Proving the ground-state spin of the complete graph on 7 sites as a hopping varies

The seven sites have one orbital each, and the 21 bonds are 1–2–…–7, 1–3, 1–4, 1–5, 1–6, 1–7, 2–4, 2–5, 2–6, 2–7, 3–5, 3–6, 3–7, 4–6, 4–7 and 5–7. The Hamiltonian is H = −t Σ hᵢⱼ + U Σ nᵢ↑nᵢ↓, where hᵢⱼ = Σσ (c†ᵢσ cⱼσ + h.c.) hops along a bond. Here t = 1 and U = 6, so energies are in units of t.

Let H(λ) be this Hamiltonian with the hopping on 1–3, 1–4, 1–5, 1–6 and 1–7 multiplied by λ. E(S) is the finite model's lowest energy with seven electrons and total spin S. Which spin is lowest at each point of 1 ≤ λ ≤ 2?

Lower bounds are rounded down, intervals where the spin is proved are rounded inwards, and those that contain a crossing outwards. Percentages come from the printed intervals.

Values on a grid prove nothing in between, but each E is a minimum of functions linear in λ, and so is concave. It therefore lies above the chord through any two lower bounds, between their points, and below the straight line ⟨H(λ)⟩ of any one trial state, whose slope is that state's hopping energy on the scaled bonds per unit λ. The lower bounds below come from verified Cholesky factorizations (the numbers of multiplets are 784 for S = 1/2 and 392 for S = 3/2; 1.2 s in all), and the lines from the lowest state at each point, rounded upwards.

λ | E(1/2) ≥ | line above E(1/2) | E(3/2) ≥ | line above E(3/2) | other spins ≥
1 | −3.6211 | −2.2955 − 1.3254λ | −3.3710 | −1.9186 − 1.4522λ | −2.8554
1.3 | −4.2577 | −1.1364 − 2.4008λ | −4.2248 | −0.1716 − 3.1178λ | −3.9047
1.35 | −4.3799 | −1.0207 − 2.4882λ | −4.3826 | −0.0739 − 3.1915λ | −4.0858
1.5 | −4.7719 | −0.6716 − 2.7334λ | −4.8760 | 0.1945 − 3.3802λ | −4.6378
2 | −6.3055 | 0.3949 − 3.3501λ | −6.6763 | 0.8724 − 3.7742λ | −6.5540

The lines above E(3/2) from λ = 1.5 and 2 meet at λ ≈ 1.72056, at a height of −5.6213. The nearest rival chord, under the other spins, is at −5.4831 there and clears both ends too, so S = 3/2 on that whole interval. Between λ = 1.3 and 1.35, the chord under E(3/2) minus the line −1.1364 − 2.4008λ above E(1/2) goes from 0.03264 to −0.00512, which gives S = 1/2 from 1.3 up to 1.343. Between λ = 1.35 and 1.3, the chord under E(1/2) minus the line −0.0739 − 3.1915λ above E(3/2) goes from 0.002525 to −0.03485, which gives S = 3/2 from 1.35 down to 1.3467. The points were chosen one at a time, each near the middle of a long stretch that was still open. Using every interval's chords and the lines from its two ends, they decide this much:

point added | proved | share of the range left open
1 and 2 | S = 1/2 on (1, 1.12); S = 3/2 on (1.67, 2) | 55%
1.5 | S = 1/2 on (1, 1.14); S = 3/2 on (1.41, 2) | 27%
1.3 | S = 1/2 on (1, 1.338); S = 3/2 on (1.361, 2) | 2.3%
1.35 | S = 1/2 on (1, 1.3457); S = 3/2 on (1.3467, 2) | 0.10%

The doublet and the quartet cross somewhere in 1.3457 ≤ λ ≤ 1.3467. At λ = 1.35 their lines' slopes are −2.4882 and −3.1915, so raising λ favours the quartet.